Temple and Schur bounds for Fe₄ as a sulfide-bridged chain

Sites 1, 4 are Fe²⁺ (s = 2); sites 2, 3 are Fe³⁺ (s = 5/2). H = Σ J Sᵢ·Sⱼ over 3 bonds (model values, cm⁻¹):
J = 250 on 1–2, 2–3, 3–4
Bound E(S), the lowest energy of total spin S, and find the ground state's spin.

Bounds are rounded outwards (lower ones down, upper ones up), and the squared elements w and the terms of Schur's sum are rounded up. Errors and differences come from the printed numbers.

With S(…) summing spins, H is H₀ = 250 S(1,3)·S(2,4) plus V = −250 S₁·S₄. If S(1,3) and S(2,4) have spins a and b, H₀ has Kambe's levels ε = −125 a(a+1) − 125 b(b+1) + 125 S(S+1). Also −250 S₁·S₄ ≥ −250×2×2 = −1000.

By Weyl, a sector's nth level is at least its nth ε − 1000; ρ is this bound for n = 2. Its first Kambe state has ⟨H⟩ = η ≥ E, where each bond of V adds J × projection factors × the dot product of the groups it joins. V's squared elements w to other states follow from 6j symbols, and only nonzero ones are listed. Temple gives E ≥ η − Σw/(ρ − η) if η < ρ. The Schur complement gives E ≥ L if L < ρ and Σ w/(ε − 1000 − L) ≤ η − L.

S = 0, 5 multiplets: (a, b) = (9/2, 9/2) at ε = −6187.5, (7/2, 7/2) at −3937.5, (5/2, 5/2) at −2187.5, (3/2, 3/2) at −937.5, …
  η = −6187.5 − 250×(4/9)×(4/9)×(−99/4) = −89375/18, between −4965.28 and −4965.27, and ρ = −4937.5.
  To (7/2, 7/2) at −3937.5: w = 250²×125/81 < 96451
  Temple: E ≥ −4965.28 − 96451/27.77 ≥ −8438.5, worse than Weyl's −7187.5.
  Schur: L = −5262.3 works, as 96451/324.8 ≤ 296.96 ≤ 297.02.

S = 1, 13 multiplets: (a, b) = (9/2, 9/2) at ε = −5937.5, (7/2, 9/2) at −4812.5, (9/2, 7/2) at −4812.5, (7/2, 7/2) at −3687.5, …
  η = −5937.5 − 250×(4/9)×(4/9)×(−95/4), between −4764.67 and −4764.66, and ρ = −5812.5.
  To (7/2, 9/2) at −4812.5: w = 250²×1760/6561 < 16766
  To (9/2, 7/2) at −4812.5: w = 250²×1760/6561 < 16766
  To (7/2, 7/2) at −3687.5: w = 250²×9625/6561 < 91688
  Temple fails, as η ≥ ρ.
  Schur: L = −5846 works, as 16766/33.5 + 16766/33.5 + 91688/1158.5 ≤ 500.48 + 500.48 + 79.15 = 1080.11 ≤ 1081.33.

S = 2, 18 multiplets: (a, b) = (9/2, 9/2) at ε = −5437.5, (7/2, 9/2) at −4312.5, (9/2, 7/2) at −4312.5, (5/2, 9/2) at −3437.5, …
  η = −5437.5 − 250×(4/9)×(4/9)×(−87/4), between −4363.43 and −4363.42, and ρ = −5312.5.
  To (7/2, 9/2) at −4312.5: w = 250²×560/729 < 48011
  To (9/2, 7/2) at −4312.5: w = 250²×560/729 < 48011
  To (7/2, 7/2) at −3187.5: w = 250²×1925/1458 < 82519
  Temple fails, as η ≥ ρ.
  Schur: L = −5410.6 works, as 48011/98.1 + 48011/98.1 + 82519/1223.1 ≤ 489.41 + 489.41 + 67.47 = 1046.29 ≤ 1047.17.

S = 3, 20 multiplets: (a, b) = (9/2, 9/2) at ε = −4687.5, (7/2, 9/2) at −3562.5, (9/2, 7/2) at −3562.5, (5/2, 9/2) at −2687.5, …
  η = −4687.5 − 250×(4/9)×(4/9)×(−75/4), between −3761.58 and −3761.57, and ρ = −4562.5.
  To (7/2, 9/2) at −3562.5: w = 250²×1040/729 < 89164
  To (9/2, 7/2) at −3562.5: w = 250²×1040/729 < 89164
  To (7/2, 7/2) at −2437.5: w = 250²×1625/1458 < 69659
  Temple fails, as η ≥ ρ.
  Schur: L = −4752.7 works, as 89164/190.2 + 89164/190.2 + 69659/1315.2 ≤ 468.8 + 468.8 + 52.97 = 990.57 ≤ 991.12.

Diagonalization certifies −5023.663 ≤ E(0) ≤ −5023.662. Errors from that upper end, relative to η − E ≈ −4965.27 + 5023.662 = 58.392, with Schur and Ritz keeping the lowest Kambe states exactly:
  Weyl: ≥ −7187.5 (3706%)
  Temple: ≥ −8438.5 (5848%)
  1 state: ≥ −5262.3 (409%), ≤ −4965.27 (100%)
  2 states: ≥ −5026.0 (4.0%), ≤ −5020.2 (5.9%)
  3 states: ≥ −5023.711 (0.084%), ≤ −5023.50 (0.28%)
  4 states: ≥ −5023.665 (<0.01%), ≤ −5023.657 (<0.01%)

For other spins Weyl gives E(4) ≥ −4687.5 from (9/2, 9/2), E(5) ≥ −3437.5 from (9/2, 9/2), E(6) ≥ −1937.5 from (9/2, 9/2), and no less for the rest. That leaves S = 0, 1 and 2 open. With every sector diagonalized, E(0) ≤ −5023.662 and any other spin has E ≥ −4874.49, so 0 is lowest, by at least 149.172 cm⁻¹.